Building the Kantorovich potential of seven electrons on 8 sites of a triangular lattice

A finite lattice model has seven electrons, at most two per site. Along two unit vectors at 60°, the sites are A (4,0), B (2,1), C (3,1), D (0,2), E (1,2), F (2,2), G (1,3), H (2,3):

        A
     B C
  D E F
     G H

The Coulomb pair energy 36/r is rounded to w = 36, 21, 18, 14, 12, 10 at squared distances r² = 1, 3, 4, 7, 9, 12. A pair on one site has w = 50. The mean occupations are ρ = A 0.6, B 1, C 0.6, D 1.6, E 1, F 0.8, G 0.8, H 0.6. A plan is a mixture of configurations (lists of occupied sites) with these means, and V is the least mean repulsion of any plan. No quantum state with these occupations has less.

The pair energies are
   A  B  C  D  E  F  G  H
A 50 21 36 10 14 18 12 14
B    50 36 21 36 36 21 18
C       50 14 21 36 18 21
D          50 36 18 21 14
E             50 36 36 21
F                50 36 36
G                   50 36
H                      50

Given any potential u on the sites, call a configuration's repulsion minus its sum of u its net energy. If c is the lowest of the 1016 net energies, averaging gives V ≥ c + Σ u_i ρ_i. Start from u = 0. The lowest configuration is AABDDGH, so V ≥ c = 421.

If every lowest configuration has at most k electrons in a set S, but ρ(S) > k, raising u on S by δ gains δ(ρ(S) − k), until a fuller configuration ties. Each step scans many sets for an S with a large gain. It lists the configurations that are lowest, then one that ties with them soonest and its present net energy. A site written twice counts double, and is raised by 2δ.
1. S = BCEF has ρ = 3.4 but gets 1 from AABDDGH. AABDDFH has 2 there, at 442, so δ = 21. Now u = (0, 21, 21, 0, 21, 21, 0, 0), c = 400, V ≥ 471.4.
2. S = EFG has ρ = 2.6 but gets 1 from AABDDFH, AABDDGH. AABDEGH has 2 there, at 452 − 21 − 21 = 410, so δ = 10. Now u = (0, 21, 21, 0, 31, 31, 10, 0), c = 390, V ≥ 487.4.
3. S = BCDEF has ρ = 5 but gets at most 4 from AABDDFH, AABDDGH, AABDEGH. ACCDEEH has 5 there, at 506 − 21 − 21 − 31 − 31 = 402, so δ = 12. Now u = (0, 33, 33, 12, 43, 43, 10, 0), c = 342, V ≥ 499.4.
4. S = BDEFGH has ρ = 5.8 but gets at most 5 from AABDDFH, ACCDEEH. ABDDFFH has 6 there, at 495 − 33 − 12 − 12 − 43 − 43 = 352, so δ = 10. Now u = (0, 43, 33, 22, 53, 53, 20, 10), c = 292, V ≥ 507.4.
5. S = BCDEFGH has ρ = 6.4 but gets at most 6 from AABDDFH, ABDDFFH. BCCDDGH has 7 there, at 493 − 43 − 33 − 33 − 22 − 22 − 20 − 10 = 310, so δ = 18. Now u = (0, 61, 51, 40, 71, 71, 38, 28), c = 184, V ≥ 514.6.
6. S = EG has ρ = 1.8 but gets at most 1 from ABDDFFH, BCCDDGH. ABCDEGH has 2 there, at 477 − 61 − 51 − 40 − 71 − 38 − 28 = 188, so δ = 4. Now u = (0, 61, 51, 40, 75, 71, 42, 28), c = 180, V ≥ 517.8.
7. S = BEFG has ρ = 3.6 but gets at most 3 from ABCDEGH, BCCDDGH. ABDDFFG has 4 there, at 510 − 61 − 40 − 40 − 71 − 71 − 42 = 185, so δ = 5. Now u = (0, 66, 51, 40, 80, 76, 47, 28), c = 165, V ≥ 520.8.
8. S = DEG has ρ = 3.4 but gets 3 from ABCDEGH, ABDDFFG. CCDEEGH has 4 there, at 547 − 51 − 51 − 40 − 80 − 80 − 47 − 28 = 170, so δ = 5. Now u = (0, 66, 51, 45, 85, 76, 52, 28), c = 150, V ≥ 522.8.
9. S = BDEG has ρ = 4.4 but gets 4 from ABCDEGH, ABDDFFG, CCDEEGH. ABBDDFG has 5 there, at 504 − 66 − 66 − 45 − 45 − 76 − 52 = 154, so δ = 4. Now u = (0, 70, 51, 49, 89, 76, 56, 28), c = 134, V ≥ 524.4.
10. S = BEFH has ρ = 3.4 but gets 3 from ABBDDFG, ABBDDGH, ABCDEGH, ABDDFFG, BBCDDGH, BCDDEGH, CCDEEGH. ABCDEEH has 4 there, at 511 − 70 − 51 − 49 − 89 − 89 − 28 = 135, so δ = 1. Now u = (0, 71, 51, 49, 90, 77, 56, 29), c = 131, V ≥ 524.8.
11. S = BEFGH has ρ = 4.2 but gets 4 from ABBDDFG, ABBDDGH, ABCDEEH, ABCDEGH, ABDDFFG, BBCDDGH, BCDDEGH, CCDEEGH. ABBDEGH has 5 there, at 498 − 71 − 71 − 49 − 90 − 56 − 29 = 132, so δ = 1. Now u = (0, 72, 51, 49, 91, 78, 57, 30), c = 127, V ≥ 525.
12. S = BDEEFG has ρ = 6.2 but gets at most 6 from ABBDDFG, ABBDDGH, ABBDEGH, ABCDEEH, ABCDEGH, ABDDFFG, BBCDDGH, BCDDEGH, CCDEEGH. BCDEEGH has 7 there, at 570 − 72 − 51 − 49 − 91 − 91 − 57 − 30 = 129, so δ = 2. Now u = (0, 74, 51, 51, 95, 80, 59, 30), c = 115, V ≥ 525.4.

The lowest configurations can now be mixed into ρ, and such a plan attains the bound:
probability | configuration | repulsion | sum of u
0.4 | ABDDFFG | 510 | 395
0.2 | ABCDEEH | 511 | 396
0.2 | BCDDEGH | 526 | 411
0.2 | BCDEEGH | 570 | 455
Hence V = 0.4·510 + 0.2·511 + 0.2·526 + 0.2·570 = 525.4, which is 166.48 below the mean field, ½Σ_ij w_ij ρ_i ρ_j = 691.88. Relative to that 166.48, the gap was 63% initially, 16% after step 3, 4.6% after step 6, 0.60% after step 9 and 0.24% after step 11.

A state with this density exceeds V by its mean net energy above c. The next configurations are ABBDDGH (2 above), ABCDEGH (2 above), ABDDEFH (2 above), ABDEEFH (2 above), BBCDDGH (2 above) and ABDDEFG (3 above), which ties with two others. So any state with this density, quantum or classical, whose repulsion is at most 525.6 has at least 90% of its probability on the seven lowest ones.